Li₄He¹³⁺ as a regular pentagon: a lower bound from the local energy, built term by term

An electron moves around these fixed nuclei, with positions (x, y, z) in bohr:
  1: charge 2 at (1.38, 0, 0)
  2: charge 3 at (0.56, 1.13, 0)
  3: charge 3 at (−0.77, 0.7, 0)
  4: charge 3 at (−0.77, −0.7, 0)
  5: charge 3 at (0.56, −1.13, 0)
E is the ground-state energy. In atomic units, without the constant repulsion between the nuclei, H = −∇²/2 + V, where V is the sum over the nuclei of −(charge)/(distance from the nucleus). Write Δ for ∇².
A variational calculation with many Gaussians gives E ≈ −11.659 (computed). The task is to prove a lower bound without a basis set.

Terms that are alike share a coefficient, and are written as sums:
  Σ is over all the nuclei
  Σ_A is over nucleus 1
  Σ_B is over nuclei 2 and 5
  Σ_C is over nuclei 3 and 4
  Σ_K is over the pairs (1, 2) and (1, 5), 1.4 apart
  Σ_L is over the pairs (2, 3) and (5, 4), 1.4 apart
  Σ_M is over the pair (3, 4), 1.4 apart
Inside a sum, a is the electron's distance from the first nucleus and b from the second. So |∇a| = 1 and Δa = 2/a, and c = ∇a·∇b is the cosine of the angle between the directions to the two nuclei. Also r² = x² + y² + z².

The local energy of φ = exp(−S) is
  W = Hφ/φ = V + ΔS/2 − |∇S|²/2.
For any state ψ, integration by parts gives ⟨ψ|H − W|ψ⟩ = ∫|∇ψ − ψ∇φ/φ|²/2 ≥ 0, so E ≥ inf W (Barta's inequality). Here S must be finite inside the region. It may have cusps, but no kink across a surface, which would add a delta function to W. W is concave in the coefficients of S, so optimizing them is a convex problem with one constraint for each configuration, and only a few constraints are active. Adding a multiple of f to S changes W at the rate Δf/2 − ∇S·∇f. It can raise the best bound by at most its coefficient times the sum of these rates, weighted by the active constraints' Lagrange multipliers. Limits are for ε → 0⁺. Where W diverges, the constraint is that its leading coefficient is not negative, and the rates are those of that coefficient. The rates use the printed coefficients. Multipliers and optimized values are only computed. The multipliers add up to 1, apart from those where W diverges, and negligible ones are left out. “Proved” means that W ≥ the bound was verified for all configurations by interval arithmetic on boxes, with 1/r as a coordinate far away, and with each pole bounded through its coefficient. Proved bounds are rounded down, and the gaps and their percentages come from the bounds and E as printed.

Start with S = α Σ_A(a) + β Σ_B(a) + γ Σ_C(a), a product of orbitals on all the nuclei. W's poles at the nuclei must not be negative, so α ≥ 2, β ≥ 3 and γ ≥ 3. But far away all the ∇a are parallel, so |∇S|² tends to at least 196, and the best bound is only −98. S needs each cusp only near its own nucleus.

Each new term comes from a scan of simple ones, with additive constants sized from the variational calculation. Every candidate in turn is added, with all the coefficients roughly optimized, and one is picked by how close its bound comes to the computed E, with a penalty for a long formula. The other candidates shown are sampled afterwards, favouring those that gain, but leaving out any that beat it or nearly tie. Pairs of the candidates shown are tried too, though some may be skipped. A pair is kept only if it looks clearly better than those tried that include the term picked and have no tiny coefficient. The search also tries dropping a term that it added earlier, or changing any additive constant in it. These tries are reported only when they are adopted.

Round 1. About 300 candidates are tried for a term δf, including these:
  f = x²y²/(1 + r²)², Δf = 2x²/(1 + r²)² + 2y²/(1 + r²)² − 44x²y²/(1 + r²)³ + 24r²x²y²/(1 + r²)⁴.
  f = ln(Σ(1/(1 + a))), for which, with m for the sum, ∇m = Σ((−1/(1 + a)²)∇a), Δm = Σ(2/(1 + a)³ − 2/(a(1 + a)²)) and Δf = Δm/m − |∇m|²/m².
  f = ln(Σ(exp(−1.5a))), for which, with m for the sum, ∇m = Σ((−1.5 exp(−1.5a))∇a), Δm = Σ((2.25 − 3/a) exp(−1.5a)) and Δf = Δm/m − |∇m|²/m².
  f = x²/(0.3 + r²)², Δf = 2/(0.3 + r²)² − 28x²/(0.3 + r²)³ + 24r²x²/(0.3 + r²)⁴.
  f = ln(Σ_A(exp(−6a)) + Σ_B(exp(−6a)) + 1.5 Σ_C(exp(−6a))).
With all the coefficients optimized again:
  f | best δ | bound
  x²y²/(1 + r²)² | no gain (meaning under about 1% of what is left to gain)
  ln(Σ(1/(1 + a))) | −12 | −13.9
  ln(Σ(exp(−1.5a))) | −2.8 | −12.4
  x²/(0.3 + r²)² | no gain
  ln(Σ_A(exp(−6a)) + Σ_B(exp(−6a)) + 1.5 Σ_C(exp(−6a))) | −0.42 | −15.7
Keep ln(Σ(exp(−1.5a))), so that S = α Σ_A(a) + β Σ_B(a) + γ Σ_C(a) + δ ln(Σ(exp(−1.5a))).
With δ = −2.75, γ = −0.005, β = 0.06 and α = −0.3, E ≥ −12.37 is proved, which leaves a gap of 0.71 to the computed E.
At the optimum, the active constraints are:
  (1) (−0.71, 0.7, 0.28), 0.29 from nucleus 3: multiplier 0.96
  (2) (0.8, 1.2, 0), 0.25 from nucleus 2: multiplier 0.04

Round 2. About 290 candidates are tried for a term ηf, including these:
  f = ln(Σ_A(exp(−3a)) + Σ_B(exp(−3a)) + 0.2 Σ_C(exp(−3a))).
  f = ln(Σ_A(exp(−3a)) + Σ_B(exp(−3a)) + 2 Σ_C(exp(−3a))).
  f = ln(Σ_A(exp(−4a)) + Σ_B(exp(−4a)) + 10 Σ_C(exp(−4a))).
  f = 1/Σ(a), for which, with m for the sum, ∇m = Σ((1)∇a), Δm = Σ(2/a) and Δf = 2|∇m|²/m³ − Δm/m².
With all the coefficients optimized again:
  f | rates at (1), (2) | weighted sum | best η | bound
  ln(Σ_A(exp(−3a)) + Σ_B(exp(−3a)) + 0.2 Σ_C(exp(−3a))) | −0.077, −1.2 | −0.12 | no gain
  ln(Σ_A(exp(−3a)) + Σ_B(exp(−3a)) + 2 Σ_C(exp(−3a))) | −1.3, −0.91 | −1.3 | −0.28 | −12.08
  ln(Σ_A(exp(−4a)) + Σ_B(exp(−4a)) + 10 Σ_C(exp(−4a))) | −2.2, −1.4 | −2.2 | −0.15 | −12.10
  1/Σ(a) | 0.017, 0.12 | 0.021 | 3.9 | −12.27
Keep ln(Σ_A(exp(−3a)) + Σ_B(exp(−3a)) + 2 Σ_C(exp(−3a))), so that S = α Σ_A(a) + β Σ_B(a) + γ Σ_C(a) + δ ln(Σ(exp(−1.5a))) + η ln(Σ_A(exp(−3a)) + Σ_B(exp(−3a)) + 2 Σ_C(exp(−3a))).
With η = −0.3, δ = −1.92, γ = 0.03, β = 0.07 and α = −0.13, E ≥ −12.09 is proved, which leaves a gap of 0.43.
At the optimum, the active constraints are:
  (1) (−0.83, 0.77, 0.25), 0.27 from nucleus 3: multiplier 0.5
  (2) (−0.1, 0, 0), 0.97 from nuclei 3 and 4: multiplier 0.45
  (3) (0.73, 1.26, 0), 0.21 from nucleus 2: multiplier 0.05

Round 3. About 290 candidates are tried for a term ζf, including these:
  f = Σ_L(ln(0.3 + ab)), Δf = Σ_L(2a/(b(0.3 + ab)) + 2b/(a(0.3 + ab)) + 2c/(0.3 + ab) − a²/(0.3 + ab)² − b²/(0.3 + ab)² − 2abc/(0.3 + ab)²).
  f = x²y²/(1 + r²)².
  f = ln(Σ(exp(−2.5a))), for which, with m for the sum, ∇m = Σ((−2.5 exp(−2.5a))∇a), Δm = Σ((6.25 − 5/a) exp(−2.5a)) and Δf = Δm/m − |∇m|²/m².
  f = Σ_M(ln(a² + b²)), Δf = Σ_M(12/(a² + b²) − 4a²/(a² + b²)² − 4b²/(a² + b²)² − 8abc/(a² + b²)²).
  f = Σ_A(1/(0.3 + a²)), Δf = Σ_A(8a²/(0.3 + a²)³ − 6/(0.3 + a²)²).
  f = Σ_A(1/(0.1 + a²)), Δf = Σ_A(8a²/(0.1 + a²)³ − 6/(0.1 + a²)²).
With all the coefficients optimized again:
  f | rates at (1), (2), (3) | weighted sum | best ζ | bound
  Σ_L(ln(0.3 + ab)) | −2.8, 1.3, −2.9 | −0.96 | −0.040 | −12.05
  x²y²/(1 + r²)² | −0.35, 0.0098, −0.58 | −0.20 | −0.93 | −11.97
  ln(Σ(exp(−2.5a))) | −0.500, 1.06, −2.00 | 0.13 | 0.32 | −12.06
  Σ_M(ln(a² + b²)) | −1.3, 1.1, −3.0 | −0.31 | no gain
  Σ_A(1/(0.3 + a²)) | 0.26, −0.27, 0.57 | 0.037 | no gain
  Σ_A(1/(0.1 + a²)) | 0.29, −0.26, 0.76 | 0.066 | no gain
Keep x²y²/(1 + r²)², so that S = α Σ_A(a) + β Σ_B(a) + γ Σ_C(a) + δ ln(Σ(exp(−1.5a))) + η ln(Σ_A(exp(−3a)) + Σ_B(exp(−3a)) + 2 Σ_C(exp(−3a))) + ζx²y²/(1 + r²)².
With ζ = −0.9, η = −0.25, δ = −1.95, γ = 0.04, β = 0.27 and α = −0.43, E ≥ −11.99 is proved, which leaves a gap of 0.33.
At the optimum, the active constraints are:
  (1) (−0.3, 0, 0.2), 0.87 from nuclei 3 and 4: multiplier 0.45
  (2) (0.56, 1.31, 0.29), 0.34 from nucleus 2: multiplier 0.4
  (3) (−0.76, 0.66, 0.15), 0.16 from nucleus 3: multiplier 0.15

Round 4. About 290 candidates are tried for a term κf, including these:
  f = ln(Σ_A(exp(−2.5a)) + 0.03 Σ_B(exp(−2.5a)) + Σ_C(exp(−2.5a))).
  f = Σ_B(a²/(2 + a)), Δf = Σ_B(6/(2 + a) − 6a/(2 + a)² + 2a²/(2 + a)³).
  f = ln(Σ(1/(1 + a²))), for which, with m for the sum, ∇m = Σ((−2a/(1 + a²)²)∇a), Δm = Σ(8a²/(1 + a²)³ − 6/(1 + a²)²) and Δf = Δm/m − |∇m|²/m².
  f = Σ_K(ln(a + b)), Δf = Σ_K(2/(a(a + b)) + 2/(b(a + b)) − 2(1 + c)/(a + b)²).
  f = Σ_M(ab/(2 + a + b)), Δf = Σ_M(2a/(b(2 + a + b)) + 2b/(a(2 + a + b)) + 2c/(2 + a + b) − 2a(2 + c)/(2 + a + b)² − 2b(2 + c)/(2 + a + b)² + 4ab(1 + c)/(2 + a + b)³).
  f = Σ_K(ab/(0.2 + a + b)), Δf = Σ_K(2a/(b(0.2 + a + b)) + 2b/(a(0.2 + a + b)) + 2c/(0.2 + a + b) − 2a(2 + c)/(0.2 + a + b)² − 2b(2 + c)/(0.2 + a + b)² + 4ab(1 + c)/(0.2 + a + b)³).
With all the coefficients optimized again:
  f | rates at (1), (2), (3) | weighted sum | best κ | bound
  ln(Σ_A(exp(−2.5a)) + 0.03 Σ_B(exp(−2.5a)) + Σ_C(exp(−2.5a))) | 0.80, 4.4, −8.2 | 0.89 | 0.094 | −11.94
  Σ_B(a²/(2 + a)) | 1.55, −1.44, 0.576 | 0.21 | 0.42 | −11.91
  ln(Σ(1/(1 + a²))) | −0.31, 0.59, −0.96 | −0.048 | no gain
  Σ_K(ln(a + b)) | 1.1, −2.5, −0.0039 | −0.51 | −0.18 | −11.92
  Σ_M(ab/(2 + a + b)) | 0.059, −0.62, 1.2 | −0.041 | no gain
  Σ_K(ab/(0.2 + a + b)) | 0.99, −1.5, 0.17 | −0.13 | −0.36 | −11.95
Keep Σ_B(a²/(2 + a)), so that S = α Σ_A(a) + β Σ_B(a) + γ Σ_C(a) + δ ln(Σ(exp(−1.5a))) + η ln(Σ_A(exp(−3a)) + Σ_B(exp(−3a)) + 2 Σ_C(exp(−3a))) + ζx²y²/(1 + r²)² + κ Σ_B(a²/(2 + a)).
With κ = 0.4, ζ = −1.2, η = −0.24, δ = −1.99, γ = 0.024, β = 0.07 and α = −0.52, E ≥ −11.92 is proved, which leaves a gap of 0.26.
At the optimum, the active constraints are:
  (1) (−0.66, 0.51, 0.54), 0.58 from nucleus 3: multiplier 0.48
  (2) (−0.02, 0.35, 0), 0.83 from nucleus 3: multiplier 0.3
  (3) (−0.97, 0.59, 0), 0.23 from nucleus 3: multiplier 0.11
  (4) (0.68, 1.2, 0), 0.14 from nucleus 2: multiplier 0.06
  (5) (0.5, 1.5, 0), 0.37 from nucleus 2: multiplier 0.03
  (6) (−0.81, 0.7, 0), 0.040 from nucleus 3: multiplier 0.02

Round 5. About 280 candidates are tried for a term νf, including these:
  f = y²/(1 + r²), Δf = 2/(1 + r²) − 14y²/(1 + r²)² + 8r²y²/(1 + r²)³.
  f = Σ_L(1/(a + b)), Δf = Σ_L(−2/(a(a + b)²) − 2/(b(a + b)²) + 4(1 + c)/(a + b)³).
  f = Σ_M(ln(a² + b²)).
  f = ln(Σ_A(exp(−1.5a)) + Σ_B(exp(−1.5a)) + 0.03 Σ_C(exp(−1.5a))).
With all the coefficients optimized again:
  f | rates at (1), (2), (3), (4), (5), (6) | weighted sum | best ν | bound
  y²/(1 + r²) | 0.50, 0.51, 0.96, −0.58, −1.6, 0.40 | 0.42 | 0.16 | −11.876
  Σ_L(1/(a + b)) | 0.76, −0.28, 1.0, 0.75, 1.3, −7.4 | 0.33 | 0.12 | −11.893
  Σ_M(ln(a² + b²)) | −0.74, 0.84, 2.4, −3.0, −2.1, 1.4 | −0.054 | no gain
  ln(Σ_A(exp(−1.5a)) + Σ_B(exp(−1.5a)) + 0.03 Σ_C(exp(−1.5a))) | 1.0, −1.2, 2.7, −4.3, 1.8, −1.1 | 0.19 | 0.34 | −11.879
Keep y²/(1 + r²), so that S = α Σ_A(a) + β Σ_B(a) + γ Σ_C(a) + δ ln(Σ(exp(−1.5a))) + η ln(Σ_A(exp(−3a)) + Σ_B(exp(−3a)) + 2 Σ_C(exp(−3a))) + ζx²y²/(1 + r²)² + κ Σ_B(a²/(2 + a)) + νy²/(1 + r²).
With ν = 0.16, κ = 0.8, ζ = −1.1, η = −0.22, δ = −2.13, γ = −0.07, β = −0.04 and α = −0.8, E ≥ −11.89 is proved, which leaves a gap of 0.23.
At the optimum, the active constraints are:
  (1) (−0.06, 0.45, 0), 0.75 from nucleus 3: multiplier 0.44
  (2) (−0.71, 0.69, 0.3), 0.31 from nucleus 3: multiplier 0.21
  (3) (−1.03, 0.6, 0), 0.28 from nucleus 3: multiplier 0.15
  (4) (0.4, 1.7, 0), 0.59 from nucleus 2: multiplier 0.14
  (5) (0.7, 1.1, 0), 0.14 from nucleus 2: multiplier 0.05
  (6) (−0.78, 0.76, 0), 0.061 from nucleus 3: multiplier 0.01

Round 6. About 280 candidates are tried for a term τf, including these:
  f = Σ_L(ln(0.3 + (a − b)²)), Δf = Σ_L(4(a − b)/(a(0.3 + (a − b)²)) − 4(a − b)/(b(0.3 + (a − b)²)) + 4(1 − c)/(0.3 + (a − b)²) + 8(a − b)²(c − 1)/(0.3 + (a − b)²)²).
  f = ln(Σ_A(exp(−4a)) + Σ_B(exp(−4a)) + 10 Σ_C(exp(−4a))).
  f = ln(2 Σ_A(exp(−4a)) + Σ_B(exp(−4a)) + Σ_C(exp(−4a))).
  f = ln(2 Σ_A(exp(−3a)) + Σ_B(exp(−3a)) + Σ_C(exp(−3a))).
The rates are left out, because not all their weighted sums are reliable.
With all the coefficients optimized again:
  f | best τ | bound
  Σ_L(ln(0.3 + (a − b)²)) | 0.020 | −11.848
  ln(Σ_A(exp(−4a)) + Σ_B(exp(−4a)) + 10 Σ_C(exp(−4a))) | −0.063 | −11.839
  ln(2 Σ_A(exp(−4a)) + Σ_B(exp(−4a)) + Σ_C(exp(−4a))) | 0.061 | −11.855
  ln(2 Σ_A(exp(−3a)) + Σ_B(exp(−3a)) + Σ_C(exp(−3a))) | 0.11 | −11.861
Keep ln(Σ_A(exp(−4a)) + Σ_B(exp(−4a)) + 10 Σ_C(exp(−4a))), so that S = α Σ_A(a) + β Σ_B(a) + γ Σ_C(a) + δ ln(Σ(exp(−1.5a))) + η ln(Σ_A(exp(−3a)) + Σ_B(exp(−3a)) + 2 Σ_C(exp(−3a))) + ζx²y²/(1 + r²)² + κ Σ_B(a²/(2 + a)) + νy²/(1 + r²) + τ ln(Σ_A(exp(−4a)) + Σ_B(exp(−4a)) + 10 Σ_C(exp(−4a))).
With τ = −0.06, ν = 0.2, κ = 0.9, ζ = −1, η = −0.15, δ = −2.135, γ = −0.1, β = −0.094 and α = −0.838, E ≥ −11.844 is proved, which leaves a gap of 0.19.

In all, S = −0.838 Σ_A(a) − 0.094 Σ_B(a) − 0.1 Σ_C(a) − 2.135 ln(Σ(exp(−1.5a))) − 0.15 ln(Σ_A(exp(−3a)) + Σ_B(exp(−3a)) + 2 Σ_C(exp(−3a))) − x²y²/(1 + r²)² + 0.9 Σ_B(a²/(2 + a)) + 0.2y²/(1 + r²) − 0.06 ln(Σ_A(exp(−4a)) + Σ_B(exp(−4a)) + 10 Σ_C(exp(−4a)))
gives E ≥ −11.844. The gap is 1.6% of the binding energy, −E.